Bazley against Temple for masses 1.2, 1 and 10 and charges −3/4, −1 and 6

In the 3D continuum (ħ = 1), three particles with masses 1.2, 1 and 10 and charges −3/4, −1 and 6 have
H = 5p₁²/12 + p₂²/2 + p₃²/20 + 3/(4r₁₂) − 9/(2r₁₃) − 6/r₂₃.
E is the bottom of the spectrum at zero total momentum.

Final and intermediate bounds are rounded outwards (lower ones down, upper ones up), with the masses around a fixed centre rounded up. Gaps come from the printed bounds.

1. Bazley's projection. Since p₃² = (p₁ + p₂)² = −p₁²/5 + p₂²/6 + (5/6)(1.2p₁ + p₂)², the kinetic energy is at least that of masses 1.23 and 0.984 around a fixed centre. Without 3/(4r₁₂) the ground state is exp(−5.535r₁₃ − 5.904r₂₃), at −12.45375 − 17.712 = −30.16575, and the next level is 9.3403125 higher. That alone gives E ≥ −30.166. The bare ground state has ⟨r₁₂⟩ = 3/11.07 + 3/11.808 − (3·5.535² + 7·5.535·5.904 + 3·5.904²)/(2·11.439³) ≤ 0.3831, so by Cauchy–Schwarz 3/(4r₁₂) is at least (3/4)/0.3831 times its projector. That lifts this one state and leaves the next level where it is.
E ≥ −30.16575 + min((3/4)/0.3831, 9.3403125) ≥ −28.209. It also shows that H's second level is at least −20.826.

2. Unscreened exponents. For ψ = exp(−4.82r₁₃ − 5.45r₂₃),
Hψ/ψ = −16306897/600000 − 1/(750r₁₃) − 0.005/r₂₃ + 3/(4r₁₂) − 2.6269·cos θ, with θ the angle at 3.
1/r₁₃ has mean and standard deviation 4.82, and 1/r₂₃ has 5.45; cos θ has mean 0 and variance 1/3. These are independent. Particle 2's cloud has the potential 1/r − (5.45 + 1/r)e^(−10.9r), and ⟨1/r₁₂²⟩ = ∫k dk/((1 + k²/92.9296)(1 + k²/118.81))².
⟨1/r₁₂⟩ = 4.82·5.45·(4.82² + 3·4.82·5.45 + 5.45²)/10.27³ ≈ 3.19489
⟨1/r₁₂²⟩ = 2·26.269²·52.9349/6.4701² − 8·26.269⁴·ln(5.45/4.82)/6.4701³ ≈ 17.4336, so Var(1/r₁₂) ≈ 7.2263
⟨1/(r₁₂r₁₃)⟩ = 4.82²·5.45·15.72/10.27² ≈ 18.8713, so their covariance is about 3.4719
⟨1/(r₁₂r₂₃)⟩ = 5.45²·4.82·15.09/10.27² ≈ 20.4828, so their covariance is about 3.0706
⟨cos θ/r₁₂⟩ = 26.269²/10.27³ ≈ 0.63705
H's mean is −16306897/600000 − (1/750)·4.82 − 0.005·5.45 + (3/4)·3.19489, between −24.816 and −24.815, so E ≤ −24.815. Its variance, about ((1/750)·4.82)² + (0.005·5.45)² + 2.6269²/3 + (9/16)·7.2263 − 0.002·3.4719 − 0.0075·3.0706 − 3.94035·0.63705, is at most 3.826.
Temple's inequality, mean − variance/(second level − mean), gives E ≥ −24.816 − 3.826/(24.815 − 20.826) ≥ −25.776.

3. Screened exponents. For ψ = exp(−4.5r₁₃ − 5.3r₂₃),
Hψ/ψ = −24.8995 − 0.3/r₁₃ − 0.17/r₂₃ + 3/(4r₁₂) − 2.385·cos θ.
1/r₁₃ has mean and standard deviation 4.5, and 1/r₂₃ has 5.3.
⟨1/r₁₂⟩ = 4.5·5.3·(4.5² + 3·4.5·5.3 + 5.3²)/9.8³ ≈ 3.03804
⟨1/r₁₂²⟩ = 2·23.85²·48.34/7.84² − 8·23.85⁴·ln(5.3/4.5)/7.84³ ≈ 15.7730, so Var(1/r₁₂) ≈ 6.5433
⟨1/(r₁₂r₁₃)⟩ = 4.5²·5.3·15.1/9.8² ≈ 16.8743, so their covariance is about 3.2031
⟨1/(r₁₂r₂₃)⟩ = 5.3²·4.5·14.3/9.8² ≈ 18.8212, so their covariance is about 2.7196
⟨cos θ/r₁₂⟩ = 23.85²/9.8³ ≈ 0.60436
H's mean is −24.8995 − 0.3·4.5 − 0.17·5.3 + (3/4)·3.03804, between −24.872 and −24.871, so E ≤ −24.871. Its variance, about (0.3·4.5)² + (0.17·5.3)² + 2.385²/3 + (9/16)·6.5433 − 0.45·3.2031 − 0.255·2.7196 − 3.5775·0.60436, is at most 3.914.
Temple's inequality gives E ≥ −24.872 − 3.914/(24.871 − 20.826) ≥ −25.840.

4. Retuned exponents, aimed at Temple's bound. For ψ = exp(−4.7r₁₃ − 5.4r₂₃),
Hψ/ψ = −1976/75 − 17/(150r₁₃) − 0.06/r₂₃ + 3/(4r₁₂) − 2.538·cos θ.
1/r₁₃ has mean and standard deviation 4.7, and 1/r₂₃ has 5.4.
⟨1/r₁₂⟩ = 4.7·5.4·(4.7² + 3·4.7·5.4 + 5.4²)/10.1³ ≈ 3.13807
⟨1/r₁₂²⟩ = 2·25.38²·51.25/7.07² − 8·25.38⁴·ln(5.4/4.7)/7.07³ ≈ 16.8225, so Var(1/r₁₂) ≈ 6.9750
⟨1/(r₁₂r₁₃)⟩ = 4.7²·5.4·15.5/10.1² ≈ 18.1250, so their covariance is about 3.3761
⟨1/(r₁₂r₂₃)⟩ = 5.4²·4.7·14.8/10.1² ≈ 19.8840, so their covariance is about 2.9384
⟨cos θ/r₁₂⟩ = 25.38²/10.1³ ≈ 0.62520
H's mean is −1976/75 − (17/150)·4.7 − 0.06·5.4 + (3/4)·3.13807, between −24.850 and −24.849, so E ≤ −24.849. Its variance, about ((17/150)·4.7)² + (0.06·5.4)² + 2.538²/3 + (9/16)·6.9750 − 0.17·3.3761 − 0.09·2.9384 − 3.807·0.62520, is at most 3.241.
Temple's inequality gives E ≥ −24.850 − 3.241/(24.849 − 20.826) ≥ −25.656.

Result: −25.656 ≤ E ≤ −24.871. Relative to the trial state's total binding, 24.871, the gaps are 21.3% (no repulsion), 13.4% (Bazley), 3.6% (Temple, unscreened exponents), 3.9% (Temple, screened exponents) and 3.2% (Temple, retuned exponents). A large basis gives −24.906 (uncertified), 0.75 above the lower bound and 0.035 below the upper. By Eckart's inequality, the ground state's weight in exp(−4.5r₁₃ − 5.3r₂₃) is at least (24.871 − 20.826)/(25.656 − 20.826) ≥ 0.83.

Second case. Three particles with masses 1.2, 1 and 10 and charges −3/2, −1 and 6 have
H = 5p₁²/12 + p₂²/2 + p₃²/20 + 3/(2r₁₂) − 9/r₁₃ − 6/r₂₃.

1. Bazley's projection. Since p₃² = (p₁ + p₂)² = 0.4p₁² − 2p₂²/3 + (5/3)(0.6p₁ + p₂)², the kinetic energy is at least that of masses 1.15 and 1.08 around a fixed centre. Without 3/(2r₁₂) the ground state is exp(−10.35r₁₃ − 6.48r₂₃), at −46.575 − 19.44 = −66.015, and the next level is 14.58 higher. That alone gives E ≥ −66.015. The bare ground state has ⟨r₁₂⟩ = 3/20.7 + 3/12.96 − (3·10.35² + 7·10.35·6.48 + 3·6.48²)/(2·16.83³) ≤ 0.2803, so by Cauchy–Schwarz 3/(2r₁₂) is at least (3/2)/0.2803 times its projector.
E ≥ −66.015 + min((3/2)/0.2803, 14.58) ≥ −60.664. It also shows that H's second level is at least −51.435.

2. Unscreened exponents. For ψ = exp(−9.64r₁₃ − 5.45r₂₃),
Hψ/ψ = −35822113/600000 − 1/(375r₁₃) − 0.005/r₂₃ + 3/(2r₁₂) − 5.2538·cos θ, with θ the angle at 3.
1/r₁₃ has mean and standard deviation 9.64, and 1/r₂₃ has 5.45; cos θ has mean 0 and variance 1/3. These are independent. Particle 2's cloud has the potential 1/r − (5.45 + 1/r)e^(−10.9r), and ⟨1/r₁₂²⟩ = ∫k dk/((1 + k²/371.7184)(1 + k²/118.81))².
⟨1/r₁₂⟩ = 9.64·5.45·(9.64² + 3·9.64·5.45 + 5.45²)/15.09³ ≈ 4.28495
⟨1/r₁₂²⟩ = 2·52.538²·122.6321/63.2271² − 8·52.538⁴·ln(9.64/5.45)/63.2271³ ≈ 31.8208, so Var(1/r₁₂) ≈ 13.460
⟨1/(r₁₂r₁₃)⟩ = 9.64²·5.45·20.54/15.09² ≈ 45.6849, so their covariance is about 4.3780
⟨1/(r₁₂r₂₃)⟩ = 5.45²·9.64·24.73/15.09² ≈ 31.0968, so their covariance is about 7.7438
⟨cos θ/r₁₂⟩ = 52.538²/15.09³ ≈ 0.80330
H's mean is −35822113/600000 − (1/375)·9.64 − 0.005·5.45 + (3/2)·4.28495, between −53.330 and −53.329, so E ≤ −53.329. Its variance, about ((1/375)·9.64)² + (0.005·5.45)² + 5.2538²/3 + (9/4)·13.460 − 0.008·4.3780 − 0.015·7.7438 − 15.7614·0.80330, is at most 26.68.
Temple's inequality, mean − variance/(second level − mean), gives E ≥ −53.330 − 26.68/(53.329 − 51.435) ≥ −67.417.

3. Screened exponents. For ψ = exp(−9.5r₁₃ − 4.6r₂₃),
Hψ/ψ = −20158/375 − 2/(15r₁₃) − 0.94/r₂₃ + 3/(2r₁₂) − 4.37·cos θ.
1/r₁₃ has mean and standard deviation 9.5, and 1/r₂₃ has 4.6.
⟨1/r₁₂⟩ = 9.5·4.6·(9.5² + 3·9.5·4.6 + 4.6²)/14.1³ ≈ 3.780539
⟨1/r₁₂²⟩ = 2·43.7²·111.41/69.09² − 8·43.7⁴·ln(9.5/4.6)/69.09³ ≈ 24.98512, so Var(1/r₁₂) ≈ 10.693
⟨1/(r₁₂r₁₃)⟩ = 9.5²·4.6·18.7/14.1² ≈ 39.04887, so their covariance is about 3.1337
⟨1/(r₁₂r₂₃)⟩ = 4.6²·9.5·23.6/14.1² ≈ 23.86234, so their covariance is about 6.4719
⟨cos θ/r₁₂⟩ = 43.7²/14.1³ ≈ 0.68125
H's mean is −20158/375 − (2/15)·9.5 − 0.94·4.6 + (3/2)·3.780539, between −53.675 and −53.674, so E ≤ −53.674. Its variance, about ((2/15)·9.5)² + (0.94·4.6)² + 4.37²/3 + (9/4)·10.693 − 0.4·3.1337 − 2.82·6.4719 − 13.11·0.68125, is at most 22.30.
Temple's inequality gives E ≥ −53.675 − 22.30/(53.674 − 51.435) ≥ −63.635.

4. Retuned exponents, aimed at Temple's bound. For ψ = exp(−9.57r₁₃ − 4.9r₂₃),
Hψ/ψ = −55.94512 − 0.068/r₁₃ − 0.61/r₂₃ + 3/(2r₁₂) − 4.6893·cos θ.
1/r₁₃ has mean and standard deviation 9.57, and 1/r₂₃ has 4.9.
⟨1/r₁₂⟩ = 9.57·4.9·(9.57² + 3·9.57·4.9 + 4.9²)/14.47³ ≈ 3.96649
⟨1/r₁₂²⟩ = 2·46.893²·115.5949/67.5749² − 8·46.893⁴·ln(9.57/4.9)/67.5749³ ≈ 27.4134, so Var(1/r₁₂) ≈ 11.680
⟨1/(r₁₂r₁₃)⟩ = 9.57²·4.9·19.37/14.47² ≈ 41.5157, so their covariance is about 3.5564
⟨1/(r₁₂r₂₃)⟩ = 4.9²·9.57·24.04/14.47² ≈ 26.3816, so their covariance is about 6.9458
⟨cos θ/r₁₂⟩ = 46.893²/14.47³ ≈ 0.72579
H's mean is −55.94512 − 0.068·9.57 − 0.61·4.9 + (3/2)·3.96649, between −53.636 and −53.635, so E ≤ −53.635. Its variance, about (0.068·9.57)² + (0.61·4.9)² + 4.6893²/3 + (9/4)·11.680 − 0.204·3.5564 − 1.83·6.9458 − 14.0679·0.72579, is at most 19.33.
Temple's inequality gives E ≥ −53.636 − 19.33/(53.635 − 51.435) ≥ −62.423.

Result: −60.664 ≤ E ≤ −53.674. Relative to the trial state's total binding, 53.674, the gaps are 23.0% (no repulsion), 13.0% (Bazley), 25.6% (Temple, unscreened exponents), 18.6% (Temple, screened exponents) and 16.3% (Temple, retuned exponents). A large basis gives −53.751 (uncertified). By Eckart's inequality, the ground state's weight in exp(−9.5r₁₃ − 4.6r₂₃) is at least (53.674 − 51.435)/(60.664 − 51.435) ≥ 0.24.